Rydberg blockade on a 23-site patch of the kagome lattice, at detuning Δ = 1.5

23 atoms sit on a triangular grid of spacing 1 (dots are empty):
   .   .   1   .   .
 .   .   .   2   3   4
   .   .   .   5   .
 6   7   8   9  10  11
   .   .  12   .   .
13  14  15  16  17  18
   .   .   .  19   .
 .   .   .  20  21  22
   .   .  23   .   .
A radius of 2.3 blockades 86 pairs. No such pair may be doubly excited. In units of half the Rabi frequency, H = −Σ σˣᵢ − Δk on the allowed configurations, where k counts excited atoms and Δ = 1.5. Bound the lowest energy E₀.

Bounds, including those on Hψ/ψ, ⟨k⟩ and the cliques' levels, are rounded outwards (lower ones down, upper ones up). Widths come from the printed bounds.

Keeping the blockade only inside the cliques {1,2}, {3,4,5,10,11}, {6,7,13,14}, {8,9,12,15,16}, {17,18,19,21,22}, {20,23} enlarges the space, which can only lower the energy. Each clique is then a superatom whose drive grows as √size, with lowest level −(1.5 + √(2.25 + 4×5))/2 > −3.109, −(1.5 + √(2.25 + 4×4))/2 > −2.887 and −(1.5 + √(2.25 + 4×2))/2 > −2.351, so E₀ ≥ −3×3.109 − 2.887 − 2×2.351 = −16.916.

Off-diagonal elements are ≤ 0, so E₀ ≥ min Hψ/ψ for any ψ > 0 (Barta). The N(k) configurations with k excitations leave at most F(k) atoms free to be excited. Take ψ = 0.7ᵏ. Then Hψ/ψ (last column) is lowest for an excited set that leaves the most free:
k | N | such a set | its free atoms | F | −k/0.7 − 1.5k − 0.7F ≥
0 | 1 | {} | {1…23} | 23 | −16.1
1 | 23 | {1} | {4,6…23} | 19 | −16.23
2 | 167 | {1,4} | {6,7,8,9,12…23} | 16 | −17.06
3 | 472 | {1,4,23} | {6,7,8,9,12…18,22} | 12 | −17.19
4 | 503 | {1,4,22,23} | {6,7,8,9,12…16} | 9 | −18.02
5 | 223 | {1,4,6,22,23} | {9,12,15,16} | 4 | −17.45
6 | 38 | {1,4,6,9,18,20} | {} | 0 | −17.58
So this ψ gives E₀ ≥ −18.02. From above, ψ = 1.1ᵏ weights the rows by N×1.21ᵏ ≈ 1, 27.8, 245, 836, 1078, 578, 119. The unrounded weights give ⟨k⟩ ≥ 3.793, so E₀ ≤ −(1.5 + 2/1.1)⟨k⟩ ≤ −12.58.

Now let ψ be any function of k. Barta gives E₀ ≥ −17.55 if every ratio r(k) = ψ(k+1)/ψ(k) has F(k)r(k) ≤ 17.55 − 1.5k − k/r(k−1). Rounding each down:
  r(0) = 17.55/23 → 0.763
  r(1) = (17.55 − 1.5 − 1/0.763)/19 → 0.775
  r(2) = (17.55 − 3 − 2/0.775)/16 → 0.748
  r(3) = (17.55 − 4.5 − 3/0.748)/12 → 0.753
  r(4) = (17.55 − 6 − 4/0.753)/9 → 0.693
  r(5) = (17.55 − 7.5 − 5/0.693)/4 → 0.708
and finally 17.55 − 9 − 6/0.708 ≈ 0.075 ≥ 0. This is a tridiagonal eigenproblem with squared off-diagonals (k+1)F(k) = 23, 38, 48, 48, 45, 24. Rayleigh's upper bound replaces F(k) by its mean (k+1)N(k+1)/N(k), giving 23, 2²×167/23 ≈ 29.0, 3²×472/167 ≈ 25.4, 4²×503/472 ≈ 17.1, 5²×223/503 ≈ 11.1, 6²×38/223 ≈ 6.13.

Or each excited atom brings its own factor:
atoms | neighbours | factor | true occupation ≈
1, 23 | 1: {2,3,5} | 1.17 | 0.70
6, 13 | 6: {7,8,13,14} | 0.79 | 0.30
4, 22 | 4: {2,3,5,10,11} | 0.97 | 0.51
2, 20 | 2: {1,3,4,5,8,9,10} | 0.81 | 0.04
3, 21 | 3: {1,2,4,5,9,10,11} | 0.3 | 0.01
7, 14 | 7: {6,8,9,12,13,14,15} | 0.69 | 0.04
11, 18 | 11: {3,4,5,9,10,17,18} | 0.85 | 0.17
5, 19 | 5: {1,2,3,4,8…12} | 0.26 | 0.004
8, 15 | 8: {2,5,6,7,9,10,12,14,15,16} | 0.66 | 0.08
12 | 12: {5,7,8,9,10,14,15,16,17,19} | 0.61 | 0.17
9, 16 | 9: {2,3,5,7,8,10,11,12,15,16,17} | 0.69 | 0.14
10, 17 | 10: {2,3,4,5,8,9,11,12,16,17,18} | 0.6 | 0.01
Of the 1427 configurations, none is worse than the first of these three:
  {1,4,6,12,18,20} excited, none free: −9 − 1/1.17 − 1/0.97 − 1/0.79 − 1/0.61 − 1/0.85 − 1/0.81 ≥ −16.202
  {1,4,9,14,18,20} excited, none free: −9 − 1/1.17 − 1/0.97 − 2/0.69 − 1/0.85 − 1/0.81 ≥ −16.196
  none excited, all free: −2×1.17 − 2×0.81 − 2×0.3 − 2×0.97 − 2×0.26 − 2×0.79 − 4×0.69 − 2×0.66 − 2×0.6 − 2×0.85 − 0.61 ≥ −16.190
So E₀ ≥ −16.202, against −18.02 with one factor.

Barta's and Rayleigh's bounds, each optimized separately, with parameters counted after symmetry and widths relative to the 5.0066 that driving provably gains below −9:
  ψ(k), from the two tridiagonal eigenvalues (6 parameters): [−17.5407, −12.7925], 95%
  a factor per excited atom (12 parameters): [−16.1882, −13.8882], 46%
  × a function of k (17 parameters): [−15.5141, −13.9023], 32%
  × a factor per free atom (28 parameters, 0.1 s): [−14.4042, −13.9935], 8.2%
  × pair factors at distance 2 in the blockade graph (75 parameters, 0.6 s): [−14.1460, −14.0016], 2.9%
  eigenvector (all 1427 configurations): [−14.0067, −14.0066]

Elsewhere ψ(k) gives [−4.81, −4.21] at Δ = −4, [−12.08, −8.73] at Δ = 0, [−19.67, −14.89] at Δ = 2 and [−121.20, −120.30] at Δ = 20. For large Δ the ends approach −6Δ − 24/Δ and −6Δ − 6.13/Δ.